Comparing three shapes by bounds, starting from one Ga–C σ bond and three unpaired electrons of GaC at 1.86 Å

GaC, with its nuclei 1.86 Å apart along z. We keep 5 electrons in 5 localized ROHF/def2-SVP orbitals of the quartet, and freeze the other 32. Filled in the mean field: 1 = σ(Ga–C). Half filled: 2 = sp(C), 3 = px(C), 4 = py(C). Empty: 5 = σ*(Ga–C).
H = Σ h_pq E_pq + ½ Σ (pq|rs) (E_pq E_rs − δ_qr E_ps), where E_pq = a†_p↑ a_q↑ + a†_p↓ a_q↓. It is defined by these rounded integrals, in millihartree, with h_pq = h_qp and (pq|rs) = (qp|rs) = (rs|pq). Any others are small, and are set to zero.
h11 = −2642, h22 = −2189, h33 = −2188, h44 = −2188, h55 = −1362, h12 = −50, h15 = 371, h25 = −228
(11|11) = 566, (11|22) = 479, (11|33) = 501, (11|44) = 501, (11|55) = 400, (22|22) = 535, (22|33) = 459, (22|44) = 459, (22|55) = 336, (33|33) = 507, (33|44) = 458, (33|55) = 350, (44|44) = 507, (44|55) = 350, (55|55) = 350
(12|12) = 83, (13|13) = 93, (14|14) = 93, (15|15) = 67, (23|23) = 31, (24|24) = 31, (25|25) = 35, (34|34) = 24, (35|35) = 18, (45|45) = 18
(11|12) = −35, (11|15) = −115, (11|25) = 62, (22|12) = 54, (22|15) = −78, (22|25) = 72, (33|12) = 15, (33|15) = −96, (33|25) = 56, (44|12) = 15, (44|15) = −96, (44|25) = 56, (55|12) = −47, (55|15) = −52, (55|25) = 17
(12|15) = 10, (12|25) = 12, (13|23) = 21, (13|35) = −20, (14|24) = 21, (14|45) = −20, (15|25) = −37

H′ is for the same electrons at another shape. GaC, with its nuclei 2.10 Å apart along z. The orbitals are named as before.
H′ has the same form, plus the constant −316 for the change in the energy of the nuclei and frozen electrons:
h11 = −2537, h22 = −2118, h33 = −2129, h44 = −2129, h55 = −1369, h12 = −88, h15 = 356, h25 = −279
(11|11) = 545, (11|22) = 469, (11|33) = 494, (11|44) = 494, (11|55) = 385, (22|22) = 513, (22|33) = 451, (22|44) = 451, (22|55) = 331, (33|33) = 505, (33|44) = 456, (33|55) = 339, (44|44) = 505, (44|55) = 339, (55|55) = 350
(12|12) = 85, (13|13) = 93, (14|14) = 93, (15|15) = 65, (23|23) = 30, (24|24) = 30, (25|25) = 47, (34|34) = 24, (35|35) = 16, (45|45) = 16
(11|12) = −20, (11|15) = −112, (11|25) = 75, (22|12) = 58, (22|15) = −67, (22|25) = 86, (33|12) = 25, (33|15) = −93, (33|25) = 71, (44|12) = 25, (44|15) = −93, (44|25) = 71, (55|12) = −45, (55|15) = −49, (55|25) = 17
(12|15) = 12, (12|25) = 22, (13|23) = 22, (13|35) = −20, (14|24) = 22, (14|45) = −20, (15|25) = −40

H″ is for the same electrons at another shape. GaC, with its nuclei 2.45 Å apart along z. We keep 5 electrons in 5 localized ROHF/def2-SVP orbitals of the quartet, and freeze the other 32. Filled in the mean field: 1 = σ(Ga–C). Half filled: 2 = σ′(Ga–C), 3 = px(C), 4 = py(C). Empty: 5 = σ*(Ga–C).
H″ has the same form, plus the constant −629 for the change in the energy of the nuclei and frozen electrons:
h11 = −2442, h22 = −2000, h33 = −2074, h44 = −2074, h55 = −1354, h12 = 126, h15 = 319, h25 = 357
(11|11) = 528, (11|22) = 453, (11|33) = 492, (11|44) = 492, (11|55) = 360, (22|22) = 470, (22|33) = 435, (22|44) = 435, (22|55) = 322, (33|33) = 509, (33|44) = 460, (33|55) = 322, (44|44) = 509, (44|55) = 322, (55|55) = 339
(12|12) = 86, (13|13) = 95, (14|14) = 95, (15|15) = 58, (23|23) = 28, (24|24) = 28, (25|25) = 67, (34|34) = 25, (35|35) = 14, (45|45) = 14
(11|15) = −103, (11|25) = −98, (22|12) = −56, (22|15) = −50, (22|25) = −98, (33|12) = −35, (33|15) = −85, (33|25) = −95, (44|12) = −35, (44|15) = −85, (44|25) = −95, (55|12) = 38, (55|15) = −43, (55|25) = −17
(12|15) = −20, (12|25) = 33, (13|23) = −21, (13|35) = −19, (14|24) = −21, (14|45) = −19, (15|25) = 39, (23|35) = −4, (24|45) = −4

In its lowest quartet level, is the middle shape the lowest of the three, the highest, or neither? Prove the answer. The answer is for these Hamiltonians, not the real molecule. The exact low levels and their states were computed first, by diagonalization. No proof relies on them, but they were used to pose the problem, and help to choose where to start. A ket such as |uuuud⟩ is the normalized, spin-adapted configuration with those occupations n1, n2, …, where u and d are single electrons that raise and lower the running spin by ½ (Condon–Shortley phases, creators in orbital order). Numbers are shown rounded, so 0.00 need not be exactly zero, and bounds are rounded outwards. Any number whose inputs aren't all shown comes from unrounded values, and a list of the lowest or largest may stop within a tie.

Setting up
E₁ ≤ E₂ ≤ … are the levels of H on the 24 quartet configurations of 5 electrons.
Measure energies from ⟨2uuu0|H|2uuu0⟩ = −7300. The mean field of |2uuu0⟩, F_pq = h_pq + Σ_r n_r [(pq|rr) − ½(pr|rq)], has F11 = −729.5, F22 = −159.5, F33 = −136, F44 = −136, F55 = 371.5, F12 = −49 and F25 = 34.
The lowest diagonal energies:
  |2uuu0⟩ at 0
  ⟨uu2u0|H|uu2u0⟩ = F33 − F11 + ½(33|33) − (11|33) − ½(12|12) + ½(13|13) − ½(14|14) + ½(23|23) + ½(34|34) = −136 + 729.5 + ½·507 − 501 − ½·83 + ½·93 − ½·93 + ½·31 + ½·24 = 332 (σ → px(C))
  |uuu20⟩ at 332, |u2uu0⟩ at 338
E′₁ ≤ E′₂ ≤ … are the levels of H′ on the 24 quartet configurations of 5 electrons. In the working for a level of H′, every H and integral refers to H′. The mean field of |2uuu0⟩ in H′ has F11 = −670.5, F22 = −136.5, F33 = −101.5, F44 = −101.5, F55 = 305.5, F12 = −51 and F25 = 44.
The lowest diagonal energies:
  |2uuu0⟩ at −4
  ⟨u2uu0|H′|u2uu0⟩ = −4 + F22 − F11 + ½(22|22) − (11|22) + ½(12|12) − ½(13|13) − ½(14|14) + ½(23|23) + ½(24|24) = −4 − 136.5 + 670.5 + ½·513 − 469 + ½·85 − ½·93 − ½·93 + ½·30 + ½·30 = 297 (σ → sp(C))
  |uu2u0⟩ at 308, |uuu20⟩ at 308, |2uu0u⟩ at 320
E″₁ ≤ E″₂ ≤ … are the levels of H″ on the 24 quartet configurations of 5 electrons. In the working for a level of H″, every H and integral refers to H″. The mean field of |2uuu0⟩ in H″ has F11 = −615, F22 = −103, F33 = −62, F44 = −62, F55 = 226.5, F12 = 49 and F25 = −54, with the rest at most 1.5 in size.
The lowest diagonal energies:
  |2uuu0⟩ at 14
  ⟨2uu0u|H″|2uu0u⟩ = 14 + F55 − F44 + ½(44|44) − (44|55) + ½(24|24) − ½(25|25) + ½(34|34) − ½(35|35) + ½(45|45) = 14 + 226.5 + 62 + ½·509 − 322 + ½·28 − ½·67 + ½·25 − ½·14 + ½·14 = 228 (py(C) → σ*)
  |2u0uu⟩ at 228

Second-order estimates
A configuration with coupling r that lies Δ higher should lower a state by the gain √(Δ²/4 + r²) − Δ/2 ≈ r²/Δ. Summed gains steer the work but prove nothing:
  E₁ from |2uuu0⟩: 0 − 2.7 for |0uuu2⟩ (r = 67, Δ = 1652) − 1.1 for |u0uu2⟩ (r = 37, Δ = 1255) − 1.9 for the rest = −6
  E′₁ from |2uuu0⟩: −4 − 2.9 for |0uuu2⟩ (r = 65, Δ = 1437) − 1.5 for |u0uu2⟩ (r = 40, Δ = 1068) − 2.3 for the rest = −11
  E″₁ from |2uuu0⟩: 14 − 2.7 for |0uuu2⟩ (r = 58, Δ = 1226) − 1.8 for |u0uu2⟩ (r = −39, Δ = 849) − 3.7 for the rest = 6

So try to prove E′₁ − E₁ < 0, which takes an upper bound on E′₁ and a lower bound on E₁.

A trial state for E′₁
Let ψ be the normalized lowest state in a trial space of selected configurations, with the mean μ (an upper bound), the residual r = (H − μ)ψ and the variance σ² = |r|². Select |2uuu0⟩. Then μ = −4.0 and σ² = 7420. Each addition cancels its share of σ², but brings new residuals.
Candidates to add:
  |uuudu⟩: r = −20.5, Δ = 635, gain 0.66, share 6%
  |uuduu⟩ (σ → σ*): r = −29, Δ = 666, gain 1.3, share 11%
  |u0uu2⟩ (σ sp(C) → σ*²): r = 40, Δ = 1068, gain 1.5, share 22%
  |0uuu2⟩ (σ² → σ*²): r = 65, Δ = 1437, gain 2.9, share 57%
This step's goal is to bring the upper bound on E′₁ below −9.1. Steps of fewer configurations were tried first, but the best of each size falls short of that. Add |uuduu⟩, |u0uu2⟩ and |0uuu2⟩, the best three of these for μ. Then μ = −10.09 and σ² = 1010.

A lower bound on E₁
The bootstrap bounds an operator from below by writing it, at fixed electron number and spin, as a constant plus spin-summed squares |O|² = O†O of combinations of aa, a†a† or a†a (the P, Q and G conditions). Its certificates are checked exactly but not printed. The bootstrap of H itself gives E₁ ≥ −8.2. Below, S_pq = ½ a†_p σ a_q is a spin density. In |2uuu0⟩ the squares add up to 8.2, with 0.4 from densities, 6 from spin densities, 1 from hole pairs and the rest from electron pairs. That includes 6.0 from 667|S_15 − 0.3S_25 − 0.05S_51 + …|².

Hence E′₁ − E₁ ≤ −10 + 8.2 = −1.8, which is below 0.

To second order, E′₁ ≈ −12. So try to prove E″₁ − E′₁ > 0, which takes a lower bound on E″₁ and an upper bound on E′₁.

A lower bound on E″₁
The bootstrap of H″ itself gives E″₁ ≥ −1.1. In |2uuu0⟩ the squares add up to 15.1, with 0.4 from densities, 8 from spin densities, 4 from hole pairs and the rest from electron pairs. That includes 8.4 from 308|S_15 + 0.3S_25 − 0.12S_22 + …|².

Hence E″₁ − E′₁ ≥ −1.1 + 10 = 8.9, which is above 0. The middle shape is the lowest of the three.